A particle in a convex pentagon

The vertices are A(0, 0), B(8, 0), C(9, 3), D(5, 5) and E(1, 5). Bound the lowest eigenvalue λ of the continuum −∇² with hard walls.

Bounds are rounded outwards (lower ones down, upper ones up), and mean energies are rounded up. Gaps and errors come from the printed bounds.

Each side has a linear function d that vanishes on it, and a point's distance from it is d/|∇d|.

side | function | length | value at (4, 5/2) | length/distance
AB | d₁ = y | 8 | 5/2 | 16/5
BC | d₂ = y + 24 − 3x | √10 | 29/2 | 20/29
CD | d₃ = 15 − x − 2y | 2√5 | 6 | 5/3
DE | d₄ = 5 − y | 4 | 5/2 | 8/5
EA | d₅ = 5x − y | √26 | 35/2 | 52/35

The area is S = 37, the perimeter P = 24.733, and the last column adds up to Q = 8.6420. As d₁ + d₄ = 5, the inradius is R ≤ 5/(1 + 1) ≤ 2.500. With j = 2.4048255… the first zero of J₀, the classical inequalities for convex regions give:

name | inequality | bound
Hersch | λ ≥ (π/2R)² | 0.3947
Makai | λ ≥ (πP/4S)² | 0.2756
Faber–Krahn | λ ≥ πj²/S | 0.4910
Pólya–Szegő | λ ≤ j²Q/2S | 0.6754
Pólya | λ ≤ (πP/2S)² | 1.103

Next, |∇ψ|² = (∂yψ)² + (∂xψ)². The longest chords in these directions are 5×(0, 1) (between E and (1, 0)) and (42/5)×(1, 0) (between C and (3/5, 3)). On a chord t×v, the squared derivative along v costs at least π²/t², so λ ≥ π²(1/25 + 25/1764) ≥ 0.5346.

Barta's bound is the infimum of −∇²φ/φ for a positive φ. With φ = d₁^0.9 d₂^0.5 d₃^0.6 d₄^0.4 d₅^0.9 that ratio is

0.09/d₁² + 2.5/d₂² + 1.2/d₃² + 0.24/d₄² + 2.34/d₅² − 0.9/(d₁d₂) + 2.16/(d₁d₃) + 0.72/(d₁d₄) + 1.62/(d₁d₅) − 0.6/(d₂d₃) + 0.4/(d₂d₄) + 14.4/(d₂d₅) − 0.96/(d₃d₄) + 3.24/(d₃d₅) − 0.72/(d₄d₅).

Exact Bernstein coefficients on 14 triangles show it to be at least 0.386. At (3.8, 2.7), where d = (2.7, 15.3, 5.8, 2.3, 16.3), it is 0.3872. This bound is below Faber–Krahn's.

Crouzeix–Raviart elements prove λ₂ ≥ 1.09, so Temple's bound is mean − variance/(1.09 − mean). The trial states are d₁d₂d₃d₄d₅ times a polynomial. The mean energy and variance below belong to the polynomial that is best for Temple, and Rayleigh's upper bound has its own.

degree | terms | mean | variance | Temple | Rayleigh | gap/Rayleigh | time
0 | 1 | 0.7081 | 0.273 | no bound | 0.7081 | – | 8 ms
1 | 3 | 0.6158 | 0.08785 | 0.4305 | 0.6095 | 29% | 10 ms
2 | 6 | 0.6197 | 0.0863 | 0.4362 | 0.6002 | 27% | 10 ms
4 | 15 | 0.68644 | 0.08045 | 0.4870 | 0.5940 | 18% | 20 ms
6 | 28 | 0.72604 | 0.07765 | 0.5126 | 0.5922 | 13% | 40 ms
8 | 45 | 0.7455 | 0.07566 | 0.5258 | 0.59157 | 11% | 60 ms

Lehmann–Goerisch with 606 quintic finite-element functions gives 0.5910564 ≤ λ ≤ 0.5910567. Measured from the latter, Temple's error at degree 8 is about 130 times Rayleigh's. At D, with 153.4°, ψ grows as r^1.17, but these polynomials as r².